Effective mass along ∇x from the ground state's density, in a square lattice with plane group p4

In the infinite continuum, H = −∇² + (∇²√ρ)/√ρ has ground state √ρ, where

ρ = 1 + 0.3 C₁ − 0.4 C₂ − 0.15 C₃
C₁ = cos x + cos y
C₂ = cos x cos y
C₃ = cos(2x + y) + cos(x − 2y)

For small k along ∇x the lowest band is φ|k|². Bound φ = m/m*, which is also a mean-field condensate's superfluid fraction at this density.

Bounds are rounded outwards (lower ones down, upper ones up). Percentages come from the printed numbers.

For periodic u, the state √ρ exp(iκ(x + u)) has energy κ²J, where J = ⟨ρ|∇(x + u)|²⟩ is a mean over the cell. The best u is exact to order κ², so φ = min J. Subdividing the cell proves 0.29 ≤ ρ ≤ 1.59, so φ ≥ 0.29. By Cauchy–Schwarz, any conserved current also gives a lower bound. A uniform one gives φ ≥ 1/⟨1/ρ⟩ ≥ 0.78, and straight streamlines (Leggett) the mean of each line's harmonic mean, φ ≥ 0.88. At fixed x, ρ averages to 1 + 0.3 cos x, so the best u(x) gives the harmonic mean of that, φ ≤ 0.954.

Any u has a residual r = ∇·ρ∇(x + u), and correcting it would lower J by exactly ⟨r (−∇·ρ∇)⁻¹ r⟩. Replacing ρ there by its extremes puts the minimum between J − R/0.29 and J − R/1.59, where R = ⟨r (−∇²)⁻¹ r⟩. These 20 waves are needed, with −∇²f = tf:

wave | t | mean square
f₁ = sin x | 1 | 1/2
f₂ = sin(x + y) | 2 | 1/2
f₃ = sin(x − y) | 2 | 1/2
f₄ = sin(2x + y) | 5 | 1/2
f₅ = sin(x − 2y) | 5 | 1/2
f₆ = sin y | 1 | 1/2
f₇ = sin 2x | 4 | 1/2
f₈ = sin 2y | 4 | 1/2
f₉ = sin(2x − y) | 5 | 1/2
f₁₀ = sin(x + 2y) | 5 | 1/2
f₁₁ = sin(2x + 2y) | 8 | 1/2
f₁₂ = sin(2x − 2y) | 8 | 1/2
f₁₃ = sin 3x | 9 | 1/2
f₁₄ = sin 3y | 9 | 1/2
f₁₅ = sin(3x + y) | 10 | 1/2
f₁₆ = sin(3x − y) | 10 | 1/2
f₁₇ = sin(x + 3y) | 10 | 1/2
f₁₈ = sin(3x + 2y) | 13 | 1/2
f₁₉ = sin(2x − 3y) | 13 | 1/2
f₂₀ = sin(4x + 2y) | 20 | 1/2

∇x·∇C₁ = −f₁, ∇x·∇C₂ = −0.5 f₂ − 0.5 f₃ and ∇x·∇C₃ = −2 f₄ − f₅. So u = 0 has r = −0.3 f₁ + 0.2 f₂ + 0.2 f₃ + 0.3 f₄ + 0.15 f₅ and R = 0.3²×(1/2)/1 + 0.2²×(1/2)/2 + 0.2²×(1/2)/2 + 0.3²×(1/2)/5 + 0.15²×(1/2)/5 ≈ 0.07625, giving 0.737 ≤ φ ≤ 0.953, which gains nothing from below. Next vary u in f₁, f₂, f₃ and f₄.

−∇·(C₁∇f₁) = (1/2) f₂ + (1/2) f₃ + f₇
−∇·(C₂∇f₁) = (1/2) f₄ + (1/2) f₉
−∇·(C₃∇f₁) = (1/2) f₂ + f₁₂ + (3/2) f₁₅
−∇·(C₁∇f₂) = (1/2) f₁ + (3/2) f₄ + (1/2) f₆ + (3/2) f₁₀
−∇·(C₂∇f₂) = (1/2) f₇ + (1/2) f₈ + f₁₁
−∇·(C₃∇f₂) = (1/2) f₁ + (1/2) f₉ + (3/2) f₁₄ + (5/2) f₁₈
−∇·(C₁∇f₃) = (1/2) f₁ + (3/2) f₅ − (1/2) f₆ + (3/2) f₉
−∇·(C₂∇f₃) = (1/2) f₇ − (1/2) f₈ + f₁₂
−∇·(C₃∇f₃) = −(1/2) f₆ − (1/2) f₁₀ + (3/2) f₁₃ + (5/2) f₁₉
−∇·(C₁∇f₄) = (3/2) f₂ + 2 f₇ + 3 f₁₁ + (7/2) f₁₅
−∇·(C₂∇f₄) = (1/2) f₁ + f₁₀ + (3/2) f₁₃ + 2 f₁₈
−∇·(C₃∇f₄) = (5/2) f₁₆ + (5/2) f₁₇ + 5 f₂₀

With coefficients c₁, c₂, c₃ and c₄, J = 1 + 0.3 c₁ − 0.2 c₂ − 0.2 c₃ − 0.3 c₄ + 0.5 c₁² + 0.075 c₁c₂ + 0.15 c₁c₃ − 0.2 c₁c₄ + c₂² + 0.45 c₂c₄ + c₃² + 2.5 c₄². Near its minimum, u = −0.32 f₁ + 0.1 f₂ + 0.12 f₃ + 0.04 f₄ has J ≈ 0.9238 and
r = 0.0025 f₁ + 0.006 f₂ + 0.008 f₃ − 0.009 f₄ + 0.096 f₅ − 0.006 f₆ + 0.116 f₇ − 0.004 f₈ − 0.1105 f₉ − 0.038 f₁₀ + 0.004 f₁₁ + 0.051 f₁₃ + 0.0225 f₁₄ − 0.114 f₁₅ + 0.015 f₁₆ + 0.015 f₁₇ + 0.0695 f₁₈ + 0.045 f₁₉ + 0.03 f₂₀.
Then R ≈ 0.00516 (its largest parts being 33% from f₇, 24% from f₉ and 18% from f₅), so 0.906 ≤ φ ≤ 0.921. The best u has the symmetry of ∇x·∇ρ, and all such waves up to a cutoff give:

symmetrized waves in u | J ≤ | φ ≥ | φ ≤ | width/(1 − φ) | time
10 with t ≤ 5 | 0.9191 | 0.9154 | 0.9185 | 3.8% | 5 ms
22 with t ≤ 13 | 0.91793 | 0.91736 | 0.91783 | 0.57% | 1 ms
50 with t ≤ 32 | 0.9177167 | 0.9177066 | 0.9177149 | 0.010% | 3 ms
112 with t ≤ 72 | 0.91771261 | 0.91771245 | 0.91771258 | 0.00016% | 2 ms

So 1.08966578 ≤ m*/m ≤ 1.08966595. Second order in ρ − 1 gives 1 − 0.07625, which is provably too high, by about 7.3% of 1 − φ.

Changing the modulation gives:

ρ | second order | certified φ
1 + 0.15 C₁ − 0.2 C₂ − 0.075 C₃ | 0.9809 | [0.9806, 0.9807]
1 − 0.15 C₁ + 0.2 C₂ + 0.075 C₃ | 0.9809 | [0.9804, 0.9805]
1 − 0.4 C₂ − 0.15 C₃ | 0.9688 | [0.9668, 0.9669]
1 + 0.3 C₁ − 0.15 C₃ | 0.9438 | [0.9413, 0.9414]